Anisotropic chiral Rabi model with a Kerr term: bounds on ⟨a†a⟩

A doublet (σz = ±1, σ₊ = σ₋† = |↑⟩⟨↓|) couples to untruncated oscillators a and b. In units of a's quantum,
H = a†a + b†b + 2.5σz + 0.02a†²a² + 0.6(aσ₊ + a†σ₋) + 0.2(b†σ₊ + bσ₋).
Enclose ⟨a†a⟩ in the lowest of the states that H connects to |0,0,↓⟩ (no quanta in a, none in b).

Bounds are rounded outwards (lower ones down, upper ones up), and pivots are rounded down. Widths come from the printed numbers.

aσ₊ annihilates |0,0,↓⟩, and b†σ₊ and a†σ₋ alternately generate |0,0,↓⟩, |0,1,↑⟩, |1,1,↓⟩, |1,2,↑⟩, |2,2,↓⟩, …. In this chain d(n) = ⟨n|H|n⟩ and β(n) = ⟨n−1|H|n⟩², counting sites from 0.
|j,j,↓⟩: d(2j) = j + j − 2.5 + 0.02j(j−1) = 0.02j² + 1.98j − 2.5, β(2j) = 0.36j.
|j,j+1,↑⟩: d(2j+1) = j + (j+1) + 2.5 + 0.02j(j−1) = 0.02j² + 1.98j + 3.5, β(2j+1) = 0.04(j+1).
Thus d = −2.5, 3.5, −0.5, 5.5, 1.54, 7.54, 3.62, 9.62, … and β = 0, 0.04, 0.36, 0.08, 0.72, 0.12, 1.08, 0.16, ….

The lowest state is a trial state for H + εa†a, whose lowest level therefore obeys E(ε) ≤ E(0) + ε⟨a†a⟩. So E(0) is needed from above, and E(±ε) from below. The state ψ = (100, −3, 1) has Σψ² = 10010 and Σdψ² = −25000 + 31.5 − 0.5 = −24969, and the links subtract 2(300√0.04 + 3√0.36) ≥ 123.6, so ⟨H⟩ ≤ (−24969 − 123.6)/10010 ≤ −2.5067. Its own value of a†a, (1)/10010 ≈ 9.99e-5, is no bound.

For ε = 0.05, d(2j) = 0.02j² + 2.03j − 2.5 and d(2j+1) = 0.02j² + 2.03j + 3.5. For any weight q > 0, a link can lower the energy by at most qψ(n)² + (β/q)ψ(n−1)², by a completed square. So H ≥ diag R, with R(n) = d(n) − q(n) − β(n+1)/q(n+1) and q(0) = 0. The weights q(2j) = 1.6j and q(2j+1) = 1.6(j+1) give
R(2j) = 0.02j² + 2.03j − 2.5 − 1.6j − 0.025 = 0.02j² + 0.43j − 2.525,
R(2j+1) = 0.02j² + 2.03j + 3.5 − 1.6(j+1) − 0.225 = 0.02j² + 0.43j + 1.675.
Beyond site 3, R(n) ≥ R(4) = −1.585 ≥ x = −2.507, so there the pivots of H − x, eliminated inwards by p(n) = d(n) − x − β(n+1)/p(n+1), are at least q(n). From q(4) = 3.2, rounding down:
p(3): 8.057 − 0.72/3.2 → 7.832
p(2): 2.057 − 0.08/7.832 → 2.0467
p(1): 6.007 − 0.36/2.0467 → 5.8311
p(0): 0.007 − 0.04/5.8311 → 0.0001
All are positive, so E(0.05) ≥ −2.507.

For ε = −0.05, d(2j) = 0.02j² + 1.93j − 2.5 and d(2j+1) = 0.02j² + 1.93j + 3.5. The same q gives R(2j) = 0.02j² + 0.33j − 2.525 and R(2j+1) = 0.02j² + 0.33j + 1.675. Beyond site 3, R(n) ≥ R(4) = −1.785 ≥ x = −2.507, and from q(4) = 3.2:
p(3): 7.957 − 0.72/3.2 → 7.732
p(2): 1.957 − 0.08/7.732 → 1.9466
p(1): 6.007 − 0.36/1.9466 → 5.822
p(0): 0.007 − 0.04/5.822 → 0.0001
So E(−0.05) ≥ −2.507.

Hence ⟨a†a⟩ ≥ (−2.507 + 2.5067)/0.05 = −0.006 (which is trivial) and ⟨a†a⟩ ≤ (−2.5067 + 2.507)/0.05 = 0.006. With more digits in the energies, and ⟨a†a⟩ ≈ 1.06e-4 as the scale:
last site kept | ε | lower | upper | width/⟨a†a⟩
1 | ±0.1 | −0.0026 | 0.0026 | 49
1 | ±0.01 | −0.026 | 0.026 | 491
1 | ±0.001 | −0.26 | 0.26 | 4906
3 | ±0.1 | 0.000100 | 0.000113 | 0.12
3 | ±0.01 | 0.0001027 | 0.0001101 | 0.070
3 | ±0.001 | 0.000075 | 0.000138 | 0.59
5 | ±0.1 | 0.000101 | 0.000113 | 0.11
5 | ±0.01 | 0.0001058 | 0.0001070 | 0.011
5 | ±0.001 | 0.00010630 | 0.00010650 | 0.0019

The curvature −E″(0) ≈ 1.1e-4 adds about 1.1e-4|ε| to the width at small ε, while errors in the energies are divided by |ε|. From the row with last site 5 and ε = ±0.001, 0.00010630 ≤ ⟨a†a⟩ ≤ 0.00010650.